A moment bootstrap for the infinite-U Hubbard model on the two-leg ladder at n = 5/8

Spin-½ electrons move on an infinite one-dimensional lattice with sites A and B in each cell, and the operators c are projected so that no site is doubly occupied. Each cell's bonds, with the far end's cell offset in brackets, are of two types:
  α (legs): A–A(1), B–B(1), with t = 1
  β (rungs): A–B, with t = 1.5
Each site has three bonds.

  H = −Σ_bonds t T_ij,

with T_ij = Σ_σ (c†_iσ c_jσ + h.c.) and n_i = n_i↑ + n_i↓. There are n = 5/8 electrons per site, or 5/4 per cell, and e is the ground-state energy per site. Which families of operators raise the lower bound on e most?

Bounds on e are rounded outwards (lower ones down, upper ones up), and a tiny safety margin can shift even round values. Gaps and percentages come from the rounded bounds.

For any operators O_a, the matrix ⟨O_a† O_b⟩ is positive semidefinite. The expectation values (moments) of a ground state averaged over the symmetries of H obey this. So the least energy of all symmetric moments that do, and that have the given density, is a lower bound, which a sum of squares certifies. Sites are named by position, so B1 is site B of cell 1. The equation of motion
  [c↑(A1), H] = −[c↑(A0) + c↑(A2)] − 1.5 c↑(B1) + 0.5 n(A1) [c↑(A0) + c↑(A2)] − (S(A1)·σ [c(A0) + c(A2)])↑ + 0.75 n(A1) c↑(B1) − 1.5(S(A1)·σ c(B1))↑
suggests which O to try, with S_i the spin at i and σ the Pauli matrices.

Positive density matrices on single bonds, kept throughout, give e ≥ −1.3126. At that optimum the amplitudes g = ⟨c†_i↑ c_j↑⟩ around a site have Σg² = 3 × 0.1875² ≈ 0.105, within Pauli's limit ⟨n↑⟩(1 − ⟨n↑⟩) = 0.313 × 0.687 ≈ 0.215. Operators are taken from windows: those of radius 0 to 5, counted in bonds, around the sites A0 A1 hold 2, 6, 10, 14, 18 and 22 sites. Taking as O every c_i and c†_i in the largest window gives −1.1356. That optimum has Σg² = 2 × 0.143² + 0.188² ≈ 0.076. The site is empty, spin up or spin down with probabilities 0.375, 0.3125 and 0.3125, and Cauchy–Schwarz limits Σg² to 0.375 × 0.3125 ≈ 0.117. With windows of radius 0, 1, 2, 3 and 5 this bound is −1.3126, −1.2188, −1.1590, −1.1420 and −1.1356.

Upper bounds come from trial states. Uncorrelated sites, filled at random, have energy 0. A Fermi sea with one fixed spin direction on each site (a net spin of 0.31 per site) gives e ≤ −0.7957. Matrix-product states of bond dimension 16, 40 and 100 give e ≤ −0.8535, −0.8590 and −0.8601. A gap is the distance from a lower bound to −0.8601, relative to the energy 0.8601 gained over the uncorrelated sites.

Each round now tries every remaining family and keeps the best. One-site operators fill the window of radius 4, and the others that of radius 3, which has 18 bonds. Here a pair i, j is a bond; a triple i, j, k is any three connected sites; l is two bonds from i; ñ_i = n_i − 2/3. Adjoints and all spin components are included. The 5-site ρ is the density matrix of the sites A0 B0 A1 B1 A2. A ground state also has ⟨[H, O]⟩ = 0, which is tried for number-conserving O of low degree whose equation needs no new moments. Each entry is the rise of the rounded lower bound, in percent of the distance 0.2755 from −1.1356 to the upper bound, and 0 stands for anything under 0.05.
family | new moments at first | round 1 | round 2 | round 3 | round 4 | round 5 | round 6
{n_i, S_i, c†_i c_j} | 160 | 49.0 | 2.2 | 1.7 | kept | kept | kept
c_i c_j | 46 | 0 | 0 | 0 | 0 | 0 | 0
ñ_i c_j | 112 | 34.4 | 0 | 0 | 0 | 0 | 0
S_i c_j | 175 | 61.2 | 0.9 | 1.1 | 0.2 | 0.3 | 0.4
S_i S_j | 64 | 0 | 0 | 0 | 0.6 | kept | kept
ñ_i ñ_j | 24 | 0 | 0 | 0 | 0 | 0 | 0
c_i c_j c_k | 329 | 0 | 2.3 | kept | kept | kept | kept
S_i c_l | 258 | 0.4 | 0.2 | 0 | 0 | 0 | 0
S_i S_l | 94 | 0 | 0 | 0 | 0.1 | 0.4 | kept
5-site ρ | 467 | 76.0 | kept | kept | kept | kept | kept
⟨[H, O]⟩ = 0 | 0 | no equations | 0.4 | 0 | 0.1 | 0.3 | 0.2
Once 5-site ρ is in, the gain from c_i c_j c_k grows from 0% to 2.3%. Once {n_i, S_i, c†_i c_j} is in, the gain from S_i S_j grows from 0% to 0.6%. Most of what S_i c_j offered in round 1 is also supplied by 5-site ρ. Most of what {n_i, S_i, c†_i c_j} offered in round 1 is also supplied by 5-site ρ.

In the ladder each row adds to those above it. The last columns are some uncertified means at one optimum. Sums and limits use their unrounded values.
added | moments | largest matrix | seconds for this solve alone | lower bound | gap | T_ij on α | T_ij on β | S_i·S_j on α | S_i·S_j on β | Σg² | its Cauchy–Schwarz limit
bonds only | 7 | 2 | <0.1 | −1.3126 | 53% | 0.750 | 0.750 | −0.060 | −0.073 | 0.105 | 0.117
c_i | 27 | 22 | <0.1 | −1.1356 | 32% | 0.573 | 0.750 | −0.084 | −0.068 | 0.076 | 0.117
5-site ρ | 494 | 30 | 0.4 | −0.9262 | 7.7% | 0.511 | 0.554 | −0.050 | −0.120 | 0.052 | 0.117
c_i c_j c_k | 738 | 64 | 2 | −0.9199 | 7.0% | 0.504 | 0.555 | −0.045 | −0.115 | 0.051 | 0.117
{n_i, S_i, c†_i c_j} | 864 | 64 | 2 | −0.9153 | 6.4% | 0.482 | 0.578 | −0.048 | −0.083 | 0.050 | 0.117
S_i S_j | 973 | 73 | 2 | −0.9136 | 6.2% | 0.479 | 0.579 | −0.041 | −0.110 | 0.050 | 0.117
S_i S_l | 1192 | 95 | 3 | −0.9124 | 6.1% | 0.477 | 0.580 | −0.039 | −0.111 | 0.050 | 0.117
S_i c_j | 1329 | 95 | 4 | −0.9113 | 6.0% | 0.470 | 0.588 | −0.051 | −0.066 | 0.049 | 0.117
all the others at once | 2124 | 138 | 11 | −0.9100 | 5.8% | 0.471 | 0.585 | −0.052 | −0.051 | 0.049 | 0.117

From the bound −0.9113 after round 6, leaving out 5-site ρ costs 0.0403; {n_i, S_i, c†_i c_j} costs 0.0056; S_i S_j costs 0.0030; S_i S_l costs 0.0015; c_i c_j c_k costs 0.0014; c_i costs 0.0011; S_i c_j costs 0.0011.

The gap 0.0499 of the best bound splits among the terms of H by the difference of their uncertified means:
term | coefficient per site | mean in the bound | in the best trial state | part of the gap
T_ij on α bonds | −1 | 0.4710 | 0.4068 | 0.064
T_ij on β bonds | −0.75 | 0.5853 | 0.6045 | −0.014

Result: −0.9100 ≤ e ≤ −0.8601, a gap of 5.8%. The best mean-field energy found, −0.7957, is too high by 0.0644 to 0.1143.